Sums of squares for a spin-½ chain with XX, XZ and ZX terms

Each site n ∈ ℤ has a spin ½, with Pauli matrices Xₙ, Yₙ, Zₙ, and

H = Σₙ [−XₙXₙ₊₁ + XₙZₙ₊₁ + ZₙXₙ₊₁].

Bound the ground-state energy per site, e, by writing H as a constant plus squares.

Bounds are rounded outwards (lower ones down, upper ones up), but values after ≈ are rounded to the nearest. Gaps come from the printed numbers.

Term by term, e ≥ −3. Anticommuting terms do better, with a term shared among its translates where that helps: (0.5X₁Z₂ + 0.5X₂Z₃)² = 0.5 and (−X₁X₂ + 0.5Z₁X₂ + 0.5Z₂X₃)² = 1.5, so e ≥ −√0.5 − √1.5 ≥ −1.932.

A square A†A has a nonnegative mean, and a Pauli string's lies in [−1, 1]. Write ≃ for equality once summed over translates.
A = 7 + 4X₁Z₂ − 4X₂X₃ + 4X₂Z₃ has A†A = 97 + 56X₁Z₂ − 56X₂X₃ + 56X₂Z₃ ≃ 97 − 56X₁X₂ + 112X₁Z₂.
B = 7 − 4X₁X₂ + 4Z₁X₂ + 4Z₂X₃ has B†B = 97 − 56X₁X₂ + 56Z₁X₂ + 56Z₂X₃ ≃ 97 − 56X₁X₂ + 112Z₁X₂.
The summand of H is then ≃ (1/112) A†A + (1/112) B†B − 97/56, so e ≥ −97/56 ≈ −1.7321.

Matrix-product states of bond dimension χ give e ≤ −1.6770 (χ = 2) and −1.6776 (χ = 4 to 32). From its unrounded means, the best has ⟨A†A⟩ = 3.054 and ⟨B†B⟩ = 3.054. With their weights these contribute 0.0273 + 0.0273 = 0.0546, which up to rounding is its excess over −97/56. The best product state found has −1.6180, which puts the correlation energy at about 0.0596. Gaps to −1.6776 below are fractions of that.

A semidefinite program finds the best squares built from all strings, of limited length, in a window of sites, with leftover terms of H bounded by their size:

most factors | most sites spanned | window | strings | e ≥ | gap | time
1 | 1 | 4 | 13 | −2.237 | 939% | 0.01 s
1 | 1 | 12 | 37 | −2.237 | 939% | 0.02 s
2 | 2 | 4 | 40 | −1.7321 | 91% | 0.02 s
2 | 2 | 10 | 112 | −1.699 | 36% | 0.1 s
2 | 3 | 6 | 100 | −1.698 | 34% | 0.1 s
3 | 3 | 4 | 112 | −1.7321 | 91% | 0.06 s
3 | 3 | 6 | 208 | −1.689 | 19% | 0.4 s
2 | 3 | 10 | 184 | −1.694 | 28% | 0.6 s
3 | 3 | 8 | 304 | −1.6802 | 4.4% | 4 s
3 | 4 | 6 | 397 | −1.689 | 19% | 2 s

So −1.6802 ≤ e ≤ −1.6776. The lower bound comes from the row (3, 3, 8), by a separate certificate that is not printed.

uncertified mean | best row's optimum | trial state
XₙXₙ₊₁ | 0.635 | 0.643
XₙZₙ₊₁ | −0.523 | −0.517
ZₙXₙ₊₁ | −0.523 | −0.517